Exactly solvable pieces for the spin-1/2 Heisenberg model on a modulated face-centred cubic lattice, J = (1, 1/2, 1/3)

Spins 1/2 sit on an infinite face-centred cubic lattice with a periodic pattern of couplings. Its 3D cell has two sites (A1, A2), and A2(−1,0,0) is A2 shifted by (−1,0,0) cells. Each cell's twelve bonds form three symmetry classes:
class 1, J₁ = 1: A1–A2, A1–A2(−1,0,0), A1–A2(0,−1,0), A1–A2(−1,−1,0) (making sheets)
class 2, J₂ = 1/2: A1–A2(0,0,−1), A1–A2(−1,0,−1), A1–A2(0,−1,−1), A1–A2(−1,−1,−1) (making sheets)
class 3, J₃ = 1/3: A1–A1(1,0,0), A1–A1(0,1,0), A2–A2(1,0,0), A2–A2(0,1,0) (making sheets)
H = Σ J Sᵢ·Sⱼ counts each bond once, with ħ = 1. Bound the ground-state energy per site, e.

Decimal bounds are rounded outwards (lower ones down, upper ones up). Gaps and percentages come from the printed numbers.

Let cₖ be the mean of ⟨S·S⟩ over class k. The classes have 2, 2 and 2 bonds per site, so e = 2c₁ + c₂ + (2/3)c₃. An operator inequality on a small piece, averaged over its symmetry copies, constrains c₁, c₂ and c₃ in any state. Minimizing e under such constraints gives a lower bound. A piece's sites are numbered as listed, and a sum of spins shares its letter with its quantum number.

Single bonds allow −3/4 ≤ c₁, c₂, c₃ ≤ 1/4, so e ≥ −11/4, with the optimum c = (−3/4, −3/4, −3/4).

Stars.
(a) On the four-arm star {A1, A2, A2(−1,0,0), A2(0,−1,0), A2(−1,−1,0)}, K = S₂+S₃+S₄+S₅ and T = S₁+K give S₁·K = (1/2)T(T+1) − (1/2)K(K+1) − 3/8, with minimum −3/2 at (K, T) = (2, 3/2) (next −1 at (1, 1/2), then 0 at (0, 1/2)). Its four bonds of class 1 give 4c₁ ≥ −3/2, which the last optimum's −3 violates.
(b) On the eight-arm star {A1, A2, A1(1,0,0), A1(−1,0,0), A1(0,1,0), A1(0,−1,0), A2(−1,0,0), A2(0,−1,0), A2(−1,−1,0)}, K = S₂+…+S₉ and T = S₁+K give S₁·K = (1/2)T(T+1) − (1/2)K(K+1) − 3/8, with minimum −5/2 at (K, T) = (4, 7/2) (next −2 at (3, 5/2), then −3/2 at (2, 3/2)). Its bonds 1–2, 1–7, 1–8, 1–9 (class 1) and 1–3, 1–4, 1–5, 1–6 (class 3) give 4c₁ + 4c₃ ≥ −5/2, which the last optimum's −6 violates.
(c) The eight-arm star {A1, A2, A2(−1,0,0), A2(0,−1,0), A2(0,0,−1), A2(−1,−1,0), A2(−1,0,−1), A2(0,−1,−1), A2(−1,−1,−1)} has the levels of (b). Its bonds 1–2, 1–3, 1–4, 1–6 (class 1) and 1–5, 1–7, 1–8, 1–9 (class 2) give 4c₁ + 4c₂ ≥ −5/2, which the last optimum's −6 violates.
By (a), (b) and (c), e = (1/12)(4c₁) + (1/6)(4c₁ + 4c₃) + (1/4)(4c₁ + 4c₂) ≥ −1/8 − 5/12 − 5/8 = −7/6, now at c = (−3/8, −1/4, −1/4).

Simplices.
(d) On the triangle {A1, A1(1,0,0), A2(0,0,−1)}, T = S₁+S₂+S₃ gives S₁·S₂ + S₁·S₃ + S₂·S₃ = (1/2)T(T+1) − 9/8, with minimum −3/4 at T = 1/2 (next 3/4 at 3/2). Its bonds 1–3, 2–3 (class 2) and 1–2 (class 3) give 2c₂ + c₃ ≥ −3/4, which the last optimum's −3/4 just meets.
(e) The triangle {A1, A2, A1(1,0,0)} has the levels of (d). Its bonds 1–2, 2–3 (class 1) and 1–3 (class 3) give 2c₁ + c₃ ≥ −3/4, which the last optimum's −1 violates.
By (c), (d) and (e), e = (5/24)(4c₁ + 4c₂) + (1/12)(2c₂ + c₃) + (7/12)(2c₁ + c₃) ≥ −25/48 − 1/16 − 7/16 = −49/48, now at c = (−5/16, −5/16, −1/8).

Complete multipartite pieces.
(f) On the square pyramid {A1, A2, A2(0,0,−1), A1(1,0,0), A1(0,1,0)}, K = S₂+S₃, L = S₄+S₅ and T = S₁+K+L give S₁·K + S₁·L + K·L = (1/2)T(T+1) − (1/2)L(L+1) − (1/2)K(K+1) − 3/8, with minimum −2 at (K, L, T) = (1, 1, 1/2) (next −1 at (0, 1, 1/2)), up to swapping like groups of sites. Its bonds 1–2, 2–4, 2–5 (class 1), 1–3, 3–4, 3–5 (class 2) and 1–4, 1–5 (class 3) give 3c₁ + 3c₂ + 2c₃ ≥ −2, which the last optimum's −17/8 violates.
By (c), (e) and (f), e = (3/16)(4c₁ + 4c₂) + (1/2)(2c₁ + c₃) + (1/12)(3c₁ + 3c₂ + 2c₃) ≥ −15/32 − 3/8 − 1/6 = −97/96, now at c = (−11/32, −9/32, −1/16).

Pieces with weighted inner bonds.
(g) On the bow tie {A1, A2, A2(0,−1,0), A2(−1,0,0), A2(−1,−1,0)}, K = S₂+S₃, L = S₄+S₅, M = K+L and T = S₁+M give 2S₁·M + S₄·S₅ + S₂·S₃ = T(T+1) − M(M+1) + (1/2)L(L+1) + (1/2)K(K+1) − 9/4, with minimum −5/2 at (K, L, M, T) = (0, 1, 1, 1/2) and (1, 1, 2, 3/2) (next −3/2 at (0, 0, 0, 1/2) and (1, 1, 1, 1/2)), up to swapping like groups of sites. Its bonds 1–2, 1–3, 1–4, 1–5 (class 1) and 2–3, 4–5 (class 3), counted with their weights, give 8c₁ + 2c₃ ≥ −5/2, which the last optimum's −23/8 violates.
(h) On the four-triangle windmill {A1, A2, A2(0,−1,0), A2(−1,0,0), A2(−1,−1,0), A2(0,0,−1), A2(0,−1,−1), A2(−1,0,−1), A2(−1,−1,−1)}, K = S₂+S₃, L = S₄+S₅, M = S₆+S₇, N = S₈+S₉, P = K+L+M+N and T = S₁+P give 2S₁·P + S₈·S₉ + S₆·S₇ + S₄·S₅ + S₂·S₃ = T(T+1) − P(P+1) + (1/2)N(N+1) + (1/2)M(M+1) + (1/2)L(L+1) + (1/2)K(K+1) − 15/4, with minimum −4 at (K, L, M, N, P, T) = (0, 0, 0, 1, 1, 1/2), (0, 0, 1, 1, 2, 3/2), (0, 1, 1, 1, 3, 5/2) and (1, 1, 1, 1, 4, 7/2) (next −3), up to swapping like groups of sites. Its four class-1, four class-2 and four class-3 bonds, counted with their weights, give 8c₁ + 8c₂ + 4c₃ ≥ −4, which the last optimum's −21/4 violates.
By (c), (g) and (h), e = (1/24)(4c₁ + 4c₂) + (1/8)(8c₁ + 2c₃) + (5/48)(8c₁ + 8c₂ + 4c₃) ≥ −5/48 − 5/16 − 5/12 = −5/6, now at c = (−3/8, −1/4, 1/4).

Trial states give upper bounds.
Put A2 down and A1 up in every cell. Then 4 of 4, 4 of 4 and 0 of 4 bonds are antiparallel, so c = (−1/4, −1/4, 1/4) and e ≤ −7/12 < −0.5833.
On each antiparallel bond, with i up and j down, now apply exp(−2iθ SˣᵢSʸⱼ), and write s = sin θ, u = cos θ. These gates commute, and a partner of spin S shortens a site's mean spin by u^(2S). Summing 2S over a site's partners gives m = 8. With g = uᵐ⁻¹, a gated bond's ⟨S·S⟩ is multiplied by gᵢgⱼ + s(gᵢ + gⱼ), and any other's by u^(2S) for each partner that its ends don't share:
  c₁ = −(1/4)u¹⁴ − (1/2)su⁷
  c₂ = −(1/4)u¹⁴ − (1/2)su⁷
  c₃ = (1/4)u⁸
At s = 0.15, c ≈ (−0.28244, −0.28244, 0.22825) and e ≤ −0.6951.

Each row keeps the pieces above it, except in the last column. Gaps run from the exact fractions above to the −0.6951 of the gated state, relative to its magnitude.
pieces added | inequalities kept for these pieces (the strongest for each left side) | e ≥ | gap | e ≥ from these and single bonds
single bonds | 6 | −2.7500 | 296% | −2.7500
stars | 22 | −1.1667 | 68% | −1.1667
simplices | 2 | −1.0209 | 47% | −1.3334
complete multipartite pieces | 13 | −1.0105 | 45% | −1.1667
pieces with weighted inner bonds | 181 | −0.8334 | 20% | −0.8334
The last column also rests on:
  4c₁ ≥ −2, from equal weights on the square {A1, A1(1,0,0), A2, A2(0,−1,0)} (opposite corners first)
  for simplices, e = (5/6)(−c₃) + (1/2)(2c₂ + c₃) + (2c₁ + c₃) ≥ −5/24 − 3/8 − 3/4 = −4/3
  for complete multipartite pieces, e = (1/4)(4c₁) + (1/3)(3c₁ + 3c₂ + 2c₃) ≥ −1/2 − 2/3 = −7/6
  for pieces with weighted inner bonds, e = (1/12)(−c₃) + (1/8)(8c₁ + 2c₃) + (1/8)(8c₁ + 8c₂ + 4c₃) ≥ −1/48 − 5/16 − 1/2 = −5/6
Of the inequalities kept in all rows together, 209 aren't printed above, as no bound in the table needs them.

So −0.8334 ≤ e ≤ −0.6951. The gated state leaves slack 0.2405 in (c), 0.6970 in (g) and 0.3940 in (h). Multiplied by 1/24, 1/8 and 5/48, that is 7%, 63% and 30% of the gap of 0.1383. With e ≤ −0.6951, single bonds and the lettered inequalities force −0.375 ≤ c₁ ≤ −0.117; −0.389 ≤ c₂ ≤ −0.028; c₃ ≥ −0.508.

Varying J₃ alone also uses:
  7c₁ + 4c₃ ≥ −9/4, from weights 3 (1–2) and 1 (1–3, 1–4, 1–5, 1–6, 2–3, 2–4, 2–5, 2–6) on the 6-site piece {A1, A2, A1(1,0,0), A1(0,1,0), A2(−1,0,0), A2(0,−1,0)}
  12c₁ + 8c₃ ≥ −4, from weights 2 (1–2, 1–3, 1–4, 1–5, 1–6, 1–7, 1–8, 1–9) and 1 (2–3, 4–5, 6–7, 8–9) on the four-triangle windmill {A1, A2, A1(1,0,0), A1(−1,0,0), A2(−1,−1,0), A1(0,1,0), A2(−1,0,0), A1(0,−1,0), A2(0,−1,0)}
  12c₂ + 8c₃ ≥ −4, from weights 2 (1–2, 1–3, 1–4, 1–5, 1–6, 1–7, 1–8, 1–9) and 1 (2–3, 4–5, 6–7, 8–9) on the four-triangle windmill {A1, A1(1,0,0), A2(0,0,−1), A1(−1,0,0), A2(−1,−1,−1), A1(0,1,0), A2(−1,0,−1), A1(0,−1,0), A2(0,−1,−1)}
  8c₁ + 12c₃ ≥ −5, from weights 2 (1–2, 1–3, 1–4, 1–5, 1–6, 1–7, 1–8, 1–9) and 1 (6–8, 6–9, 7–8, 7–9) on the 9-site piece {A1, A1(1,0,0), A1(−1,0,0), A1(0,1,0), A1(0,−1,0), A2, A2(−1,−1,0), A2(−1,0,0), A2(0,−1,0)}
  8c₂ + 12c₃ ≥ −5, from weights 2 (1–2, 1–3, 1–4, 1–5, 1–6, 1–7, 1–8, 1–9) and 1 (6–8, 6–9, 7–8, 7–9) on the 9-site piece {A1, A1(1,0,0), A1(−1,0,0), A1(0,1,0), A1(0,−1,0), A2(0,0,−1), A2(−1,−1,−1), A2(−1,0,−1), A2(0,−1,−1)}
The bound is then a broken line:
J₃ | optimal c | e ≥
0 to 3/8 | (−3/8, −1/4, 1/4) | −1 + (1/2)J₃
3/8 to 15/28 | (−11/36, −13/72, −1/36) | −19/24 − (1/18)J₃
15/28 to 7/12 | (−1/4, −3/16, −1/8) | −11/16 − (1/4)J₃
7/12 to 1 | (−1/5, −1/5, −1/5) | −3/5 − (2/5)J₃
1 to 2 | (−1/10, −1/10, −7/20) | −3/10 − (7/10)J₃